The best shape of cluster for the pair-hopping model on the two-leg ladder at n = 1/2

Spin-½ electrons move on an infinite one-dimensional lattice with sites A and B in each cell. Each cell's bonds, with the far end's cell offset in brackets, are of two types:
  α (legs): A–A(1), B–B(1), with t = 1, W = 0.5
  β (rungs): A–B, with t = 1.5, W = 1.12
Each site has three bonds.

  H = Σ_bonds [−t T_ij − W P_ij] + Σ_sites U d_i,

with T_ij = Σ_σ (c†_iσ c_jσ + h.c.), n_i = n_i↑ + n_i↓, d_i = n_i↑ n_i↓ and P_ij = c†_i↑ c†_i↓ c_j↓ c_j↑ + h.c. Here U = 4. There are n = 1/2 electrons per site, or 1 per cell, and e is the ground-state energy per site.

Which of these clusters of six sites gives the highest lower bound on e? Sites are named by position, so B1 is site B of cell 1.
  (a) A0 B0 A1 A2 A3 A4
  (b) A0 A1 B1 A2 A3 A4
  (c) A0 A1 A2 B2 B3 B4
  (d) A0 B0 A1 A2 A3 B3
  (e) A0 B0 A1 A2 B2 A3
  (f) A0 B0 A1 B1 A2 A3
  (g) A0 A1 B1 A2 B2 A3
  (h) A0 A1 B1 A2 B2 B3
  (i) A0 B0 A1 B1 A2 B2

Bounds are rounded outwards (lower ones down, upper ones up). Gaps come from the printed numbers.

Averaging a ground state over the lattice's symmetries keeps its energy and gives equivalent terms equal means. All sites are equivalent. So if a cluster operator h has the same total coefficient, for each type of term, as one cell of H − μ Σ n_i, then 2e − μ = ⟨h⟩, which is at least the lowest level λ of h over all sectors of particle number and Sᶻ. Each bound has its own best μ, and a cluster's means refer to a mixture of the lowest states of h with the right density. A cell has two α bonds and one β bond, so with the sites numbered as listed, equal weights are:
cluster | bonds | shape | weight of a bond (α, β) | of a site
(a) | α 13 34 45 56, β 12 | path | 1/2, 1 | 1/3
(b) | α 12 24 45 56, β 23 | tree | 1/2, 1 | 1/3
(c) | α 12 23 45 56, β 34 | path | 1/2, 1 | 1/3
(d) | α 13 34 45, β 12 56 | path | 2/3, 1/2 | 1/3
(e) | α 13 34 46, β 12 45 | tree | 2/3, 1/2 | 1/3
(f) | α 13 24 35 56, β 12 34 | 4-ring, two dangling sites | 1/2, 1/2 | 1/3
(g) | α 12 24 35 46, β 23 45 | 4-ring, two dangling sites | 1/2, 1/2 | 1/3
(h) | α 12 24 35 56, β 23 45 | 4-ring, two dangling sites | 1/2, 1/2 | 1/3
(i) | α 13 24 35 46, β 12 34 56 | two 4-rings | 1/2, 1/3 | 1/3

Upper bounds come from trial states. Uncorrelated sites, filled at random so as to minimize just the on-site terms, have energy 0. A Hartree–Fock state with no appreciable local spins and about equal densities on all sites gives e ≤ −1.2319. Matrix-product states of bond dimension 16, 40 and 100 give e ≤ −1.2540, −1.2629 and −1.2644. A gap is the distance from a lower bound to −1.2644, relative to the energy 1.2644 gained over the uncorrelated sites.

Each bound is at its best μ. N lists the particle numbers in one optimal mixture, with uncertified probabilities.
cluster | equal weights | optimized weights | gap | N | seconds
(a) | −1.9407 | −1.5599 | 23% | 2 (0.036), 3 (0.928), 4 (0.036) | 0.6
(b) | −1.9653 | −1.5243 | 21% | 2 (0.08), 3 (0.84), 4 (0.08) | 0.7
(c) | −1.8927 | −1.5288 | 21% | 2 (0.02), 3 (0.96), 4 (0.02) | 0.4
(d) | −1.5833 | −1.5427 | 22% | 3 | 0.3
(e) | −1.6284 | −1.5003 | 19% | 3 | 0.6
(f) | −1.5298 | −1.4479 | 15% | 2 (0.104), 3 (0.792), 4 (0.104) | 0.6
(g) | −1.4984 | −1.3974 | 11% | 2 (0.076), 3 (0.848), 4 (0.076) | 0.5
(h) | −1.5134 | −1.4186 | 12% | 2 (0.06), 3 (0.88), 4 (0.06) | 0.4
(i) | −1.3619 | −1.3461 | 6.5% | 3 | 0.3

Cluster (i) is best either way. Here a cluster with more bonds always gives the better optimized bound. Reweighting helps (b) most, by 0.4410.

The weights of (a), at μ = −2.33, round to
  h = −0.68 T_13 − 0.65 T_34 − 0.52 T_45 − 0.15 T_56 − 1.5 T_12 − 0.23 P_13 − 0.59 P_34 − 0.03 P_45 − 0.15 P_56 − 1.12 P_12 + 2.68 d_1 + 1.61 d_2 + 1.8 d_3 + 1.45 d_4 + 0.51 d_5 − 0.05 d_6 + 1.62 n_1 + 1.19 n_2 + 0.7 n_3 + 0.62 n_4 + 0.4 n_5 + 0.13 n_6.
With 0, 1, 2, … electrons the lowest levels are about 0.00, −0.47, −0.796, −0.790, −0.784, −0.56, −0.24, 0.69, 1.85, 4.42, 7.34, 11.97, 17.32. The proved minimum gives e ≥ [−0.7965 − 2.33]/2 ≥ −1.5633. A separate certificate, not shown, has less rounded coefficients, and its own minimum over all particle numbers gives −1.5599.

The weights of (g), at μ = −1.11, round to
  h = −0.91(T_12 + T_46)/2 − 0.77 T_24 − 0.32 T_35 − 1.5(T_23 + T_45)/2 − 0.15(P_12 + P_46)/2 − 0.53 P_24 − 0.32 P_35 − 1.12(P_23 + P_45)/2 − 0.04(d_1 + d_6)/2 + 4.9(d_2 + d_4)/2 + 3.14(d_3 + d_5)/2 + 0.36(n_1 + n_6)/2 + 1.47(n_2 + n_4)/2 + 0.39(n_3 + n_5)/2.
The levels are about 0.00, −0.93, −1.682, −1.685, −1.687, −1.53, −1.35, −0.71, 0.19, 2.20, 4.40, 8.18, 12.44. The proved minimum gives e ≥ [−1.6871 − 1.11]/2 ≥ −1.3986. A separate certificate with less rounded coefficients gives −1.3974.

For (i), at μ = −0.97, h is the sum over rows of the coefficient times the average of the operators.
operators | equal share | mean at equal shares (uncertified) | optimized coefficient, rounded
T_ij on β bonds, total −1.5:
  T_12, T_56 | 2/3 | 0.99 | −0.13
  T_34 | 1/3 | 0.98 | −1.37
d_i, total 8:
  d_1, d_2, d_5, d_6 | 2/3 | 0.03 | 4.43
  d_3, d_4 | 1/3 | 0.04 | 3.57
P_ij on β bonds, total −1.12:
  P_12, P_56 | 2/3 | 0.06 | −1.81
  P_34 | 1/3 | 0.09 | 0.69
n_i, total 1.94:
  n_1, n_2, n_5, n_6 | 2/3 | 0.50 | 0.15
  n_3, n_4 | 1/3 | 0.50 | 1.79
The terms that leave no choice add −2(T_13 + T_24 + T_35 + T_46)/4 − (P_13 + P_24 + P_35 + P_46)/4.
The levels are about 0.00, −0.99, −1.717, −1.722, −1.717, −1.43, −0.92, 0.09, 1.16, 2.68, 4.28, 7.66, 11.88. The proved minimum gives e ≥ [−1.7221 − 0.97]/2 ≥ −1.3461. Equal weights let ⟨P_34⟩ exceed ⟨P_12⟩ by 0.03, and the optimum brings both to about 0.07.

The gap 0.0817 of (i) splits among the terms of H by the difference of their uncertified means:
term | coefficient per site | mean in the bound | in the best trial state | part of the gap
T_ij on α bonds | −1 | 0.699 | 0.624 | 0.075
T_ij on β bonds | −0.75 | 0.977 | 0.979 | −0.002
d_i | 4 | 0.037 | 0.038 | 0.004
P_ij on α bonds | −0.5 | 0.045 | 0.034 | 0.006
P_ij on β bonds | −0.56 | 0.074 | 0.076 | −0.001

Two shapes can share H, each adding its own λ. Pairing (i) with (a), (b), (c), (d), (e), (f), (g) or (h) gains nothing at this precision.

Result: −1.3461 ≤ e ≤ −1.2644, a gap of 6.5%. The lower bound comes from cluster (i), as worked above. The best mean-field energy found, −1.2319, is too high by 0.0325 to 0.1142.

With U and W tripled, the optimized bounds become (a) −1.4495, (b) −1.4043, (c) −1.4107, (d) −1.4327, (e) −1.3827, (f) −1.3257, (g) −1.2798, (h) −1.3033 and (i) −1.2313, so the lead is unchanged.